Four strictly correlated electrons in a dome-shaped dot with a power-law core

In the continuous plane, four electrons have a density ρ that is the sum of a part ∝ (1 + r²/4)⁻⁴, holding 1, and a part ∝ (1 − r²/16)³ for r < 4, holding 3. Pairs at distance d repel with w = 1/d − 1/√(d² + 16). V is the least mean repulsion of any plan, a joint distribution of the 4 positions with density ρ.

Bounds on V are rounded outwards (lower ones down, upper ones up), and percentages come from the printed numbers.

A first bound uses only ∫r²ρ = 1·2 + 3·3.2 = 11.6. As Σ_{i<j} d² = 4Σ|r_i|² − |Σr_i|², the mean d² of the 6 pairs is at most (2/3)·11.6 ≈ 7.73, and since w is falling and convex in d², V is at least 6 times w at that d²: V ≥ 0.92.

Upper bounds. The mean number N(r) within r is 1, 2, … at r = 0.907, 1.44, 2.05. Cut ρ into 1600 thin annuli of equal weight, deal them into 400 equally likely configurations, optimize each one's angles and rotate it at random. Placing electrons at N(r) = t, 1 + t, 2 + t, … for 0 < t < 1 gives V ≤ 1.33688, the zigzag t, 2 − t, 2 + t, 4 − t gives 1.29085, and annealing the deal gives 1.28394 (3 s).

Lower bounds. Suppose w ≥ g = u(r) + u(r′) + Σ_{l≤L} K_l(r, r′) cos lθ at all radii and mutual angles θ, where each kernel K_l is positive semidefinite. Summed over all pairs and self-pairs, its term is a sum of squared multipole moments, which average at least those of ρ (zero for l > 0). So V ≥ 3∫ρu + ½∬ρρK₀ − ½Σ∫ρK_l(r, r). A semidefinite program finds g in 18 radial splines, and interval arithmetic checks it everywhere, lowering it slightly where needed. Gaps to the best plan are relative to its repulsion:
L | unknowns | V ≥ | gap | time | g at r = r′ = 1.4
0 | 171 | 0.97728 | 24% | 4 s | 0.152
1 | 342 | 1.26441 | 1.5% | 9 s | 0.267 + 0.141 cos θ
2 | 513 | 1.28315 | 0.062% | 9 s | 0.307 + 0.187 cos θ + 0.032 cos 2θ
3 | 684 | 1.28324 | 0.055% | 11 s | 0.307 + 0.187 cos θ + 0.031 cos 2θ
Terms of g under 0.0005 in size are left out.

So 1.28324 ≤ V ≤ 1.28394. What follows is uncertified.

The bound's derivative approximates the Kantorovich potential v = δV/δρ; a trap −v would balance the repulsion. The last three columns are averages over the best plan, for an electron at r and for the count within r:
r | N(r) | ρ | v − v(2.9) | outward force | distance to nearest neighbour | count's variance
0.37 | 0.20 | 0.44 | 0.962 | 0.28 | 1.7 | 0.16
0.67 | 0.60 | 0.38 | 0.856 | 0.41 | 1.8 | 0.24
0.91 | 1.01 | 0.32 | 0.750 | 0.46 | 1.8 | 0.08
1.1 | 1.36 | 0.27 | 0.661 | 0.47 | 1.8 | 0.23
1.3 | 1.73 | 0.23 | 0.567 | 0.47 | 1.7 | 0.21
1.6 | 2.28 | 0.17 | 0.429 | 0.45 | 1.9 | 0.28
1.8 | 2.62 | 0.14 | 0.343 | 0.41 | 1.9 | 0.24
2.1 | 3.07 | 0.10 | 0.228 | 0.35 | 2.0 | 0.06
2.4 | 3.43 | 0.069 | 0.130 | 0.30 | 2.2 | 0.24
2.9 | 3.81 | 0.028 | 0 | 0.22 | 2.7 | 0.15

How closely the rounded series for g follow w at r = r′ = 1.4:
θ | w | L = 1 | L = 2 | L = 3
15° | 2.487 | 0.403 | 0.515 | 0.514
30° | 1.134 | 0.389 | 0.485 | 0.484
45° | 0.692 | 0.367 | 0.439 | 0.439
60° | 0.478 | 0.338 | 0.385 | 0.385
75° | 0.357 | 0.303 | 0.328 | 0.329
90° | 0.281 | 0.267 | 0.275 | 0.276
105° | 0.232 | 0.231 | 0.231 | 0.232
120° | 0.199 | 0.197 | 0.198 | 0.198
150° | 0.163 | 0.145 | 0.161 | 0.161
180° | 0.152 | 0.126 | 0.152 | 0.151

Each program's dual is a relaxed pair distribution. In any plan 4 + 2⟨Σ_{i<j} cos lθ⟩ is a mean square, but these distributions need to keep it nonnegative only for l ≤ L:
l | L = 1 | L = 2 | L = 3 | plan
1 | 0.2 | 0.3 | 0.3 | 0.3
2 | −5 | 0.3 | 0.3 | 0.2
3 | 12 | 2.9 | 3 | 3.0
4 | 7 | 9 | 9 | 8
5 | −3 | 1.2 | 1.3 | 2.6
6 | 6 | 6 | 5 | 3

Some of the plan's configurations, as radii and angles from the outermost, with their repulsion before rounding:
2.1 at 0°, 2.0 at 139°, 1.4 at 250°, 0.26 at 68°: repulsion 1.29
2.3 at 0°, 1.9 at 156°, 1.3 at 259°, 0.46 at 65°: repulsion 1.29
2.5 at 0°, 1.7 at 165°, 1.2 at 267°, 0.61 at 66°: repulsion 1.30
2.8 at 0°, 1.6 at 171°, 1.1 at 274°, 0.73 at 67°: repulsion 1.29
2.3 at 0°, 2.0 at 180°, 0.85 at 273°, 0.84 at 87°: repulsion 1.31